Stability against breakup of charges (−2, −1, −1, +2, +2) of masses (10, 5, 3, 1, 1) in a plane

Five point charges move in a continuous plane, with H = Σ pᵢ²/2mᵢ + Σᵢ<ⱼ qᵢqⱼ/rᵢⱼ and ħ = 1. Particles 1 to 5 have charges −2, −1, −1, +2, +2 and masses 10, 5, 3, 1, 1. E is the bottom of the spectrum, at zero total momentum, with identical particles symmetric in space. Labels such as 14 name groups of particles. Is there a bound state, and by how much?

All bounds are rounded outwards (lower ones down, upper ones up), with T rounded up. Percentages come from the printed numbers and, except the first trial function's, are rounded down.

By the HVZ theorem the continuum starts at the lowest breakup into two fragments. A trial energy proves binding only against lower bounds on those. A fragment with no attraction counts as 0, and a pair with attraction −g/r and ν = 1/mᵢ + 1/mⱼ has −2g²/ν. Triples are bounded below by a verified local energy (Barta) or by their pairs, and quadruples by a splitting into triples. Upper bounds come from Gaussians or from their own breakups. Rounded outwards:
14, 15: g = 4, ν = 1.1, energy [−29.091, −29.090]
24, 25: g = 2, ν = 1.2, energy [−6.667, −6.666]
34, 35: g = 2, ν = 4/3, energy −6
124, 125: [−29.446, −29.171], at least 0.27% below its pair 14
134, 135: [−29.272, −29.105], at least 0.048% below its pair 14
145: [−32.681, −32.473], at least 11% below its pair 14
234, 235: [−10.212, −10.145], at least 52% below its pair 24
245: [−6.684, −6.666], not shown to be below its pair 24
345: [−6.016, −6.000], not shown to be below its pair 34
1234, 1235: [−29.620, −29.171]
1245: [−50.179, −41.476]
1345: [−46.292, −40.280]
2345: [−16.415, −12.666]

The breakups, up to symmetry, are:
fragments | their charges | energy
1245 + 3 | +1, −1 | [−50.179, −41.476]
1345 + 2 | +1, −1 | [−46.292, −40.280]
234 + 15 | 0, 0 | [−39.303, −39.235]
134 + 25 | −1, +1 | [−35.939, −35.771]
124 + 35 | −1, +1 | [−35.446, −35.171]
145 + 23 | +2, −2 | [−32.681, −32.473]
1234 + 5 | −2, +2 | [−29.620, −29.171]
2345 + 1 | +2, −2 | [−16.415, −12.666]
245 + 13 | +3, −3 | [−6.684, −6.666]
345 + 12 | +3, −3 | [−6.016, −6.000]
123 + 45 | −4, +4 | 0
The threshold is in [−50.179, −41.476]. If the lowest breakup has oppositely charged fragments, their 1/r tail binds them. So it's enough to get below the breakups whose fragments aren't oppositely charged, which lie at or above −39.303 (234 + 15). The fragments 1245 + 3 already do, so the system is bound whatever a trial function gives.

A first trial function is exp(−Σ aᵢⱼrᵢⱼ²), with a₁₄ = a₁₅ = 8.9, a₂₄ = a₂₅ = 1.6, a₃₄ = a₃₅ = 1.0 and the rest zero. Its kinetic energy is Σaν ≈ (2 × 8.9 × 1.1 + 2 × 1.6 × 1.2 + 2 × 1.0 × 4/3) ≈ 26.1. Each ⟨1/r⟩ is √(2π/Ω), where Ω is the pair's resistance in a network of conductances aᵢⱼ: Ω₁₂ = 0.3687, Ω₁₃ = 0.5562, Ω₁₄ = Ω₁₅ = 0.09966, Ω₂₃ = 0.8125, Ω₂₄ = Ω₂₅ = 0.3560, Ω₃₄ = Ω₃₅ = 0.5435, Ω₄₅ = 0.1739. The potential energy is 2 × 4.128 + 2 × 3.361 − 8 × 7.940 + 2.781 − 4 × 4.201 − 4 × 3.400 + 4 × 6.011 ≈ −52.1. The total, about −26.0, is 48% short of −50.179.

Sums of such Gaussians, symmetrized and with every aᵢⱼ locally optimized as a random search adds terms, under a growing cap on their widths, give in ball arithmetic the upper bounds U. Margins are relative, and rounded down.
Gaussians | U | margin below −50.179 | below −41.476 (no proof) | seconds
1 | −33.9 | −32.5% | −18.3% | 0.02
4 | −40.8 | −18.7% | −1.63% | 0.08
12 | −44.2 | −12.0% | 6.56% | 0.4
35 | −45.246 | −9.84% | 9.08% | 1.2
100 | −45.488 | −9.35% | 9.67% | 3.7
300 | −45.529 | −9.27% | 9.77% | 32

The system is bound, as argued above. But U doesn't get below −50.179, so no least binding energy is proved. A separate splitting of H into triples gives E ≥ −60.62, so the binding energy is at most 19.2.

In the last trial state (⟨1/r⟩ is rounded so as to raise the energy, and ⟨r⟩ is uncertified):
pairs | qᵢqⱼ | ⟨1/r⟩ | ⟨r⟩ | ⟨r⟩ of the pair alone
12 | +2 | 5.2762 | 0.269 | –
13 | +2 | 4.6038 | 0.323 | –
14, 15 | −4 | 11.162 | 0.192 | 0.138
23 | +1 | 3.8108 | 0.390 | –
24, 25 | −2 | 6.2854 | 0.285 | 0.300
34, 35 | −2 | 5.3845 | 0.334 | 0.333
45 | +4 | 5.3381 | 0.293 | –
Its potential energy is thus V ≤ −91.052, and its kinetic energy is found to be T ≤ 37.078/m₁ + 9.4118/m₂ + 6.1174/m₃ + 18.951/m₄ + 18.951/m₅. For other masses the same state, best dilated, gives E ≤ −V²/(4T). That proves binding if it's below each breakup whose fragments don't have opposite charges, since a 1/r tail binds any that do. For a fragment of three or more, lighter particles keep the lower bound, and ones f times as heavy at worst multiply it by f. For example:
change | T | E ≤ | those breakups ≥ | verdict
m₁ × 0.8 | 46.459 | −44.61 | −38.66 (14 + 235) | bound
m₁ × 1.25 | 44.790 | −46.27 | −39.85 (14 + 235) | bound
m₂ × 0.8 | 46.002 | −45.05 | −39.31 (14 + 235) | bound
m₂ × 1.25 | 45.155 | −45.90 | −41.86 (14 + 235) | bound
m₃ × 0.8 | 46.042 | −45.01 | −39.31 (14 + 235) | bound
m₃ × 1.25 | 45.124 | −45.93 | −41.86 (14 + 235) | bound
m₄ × 0.8 | 50.270 | −41.22 | −39.31 (15 + 234) | bound
m₄ × 1.25 | 41.742 | −49.65 | −45.77 (14 + 235) | bound
m₄ and m₅ × 0.8 | 55.007 | −37.67 | −33.92 (14 + 235) | bound
m₄ and m₅ × 1.25 | 37.951 | −54.61 | −48.33 (14 + 235) | bound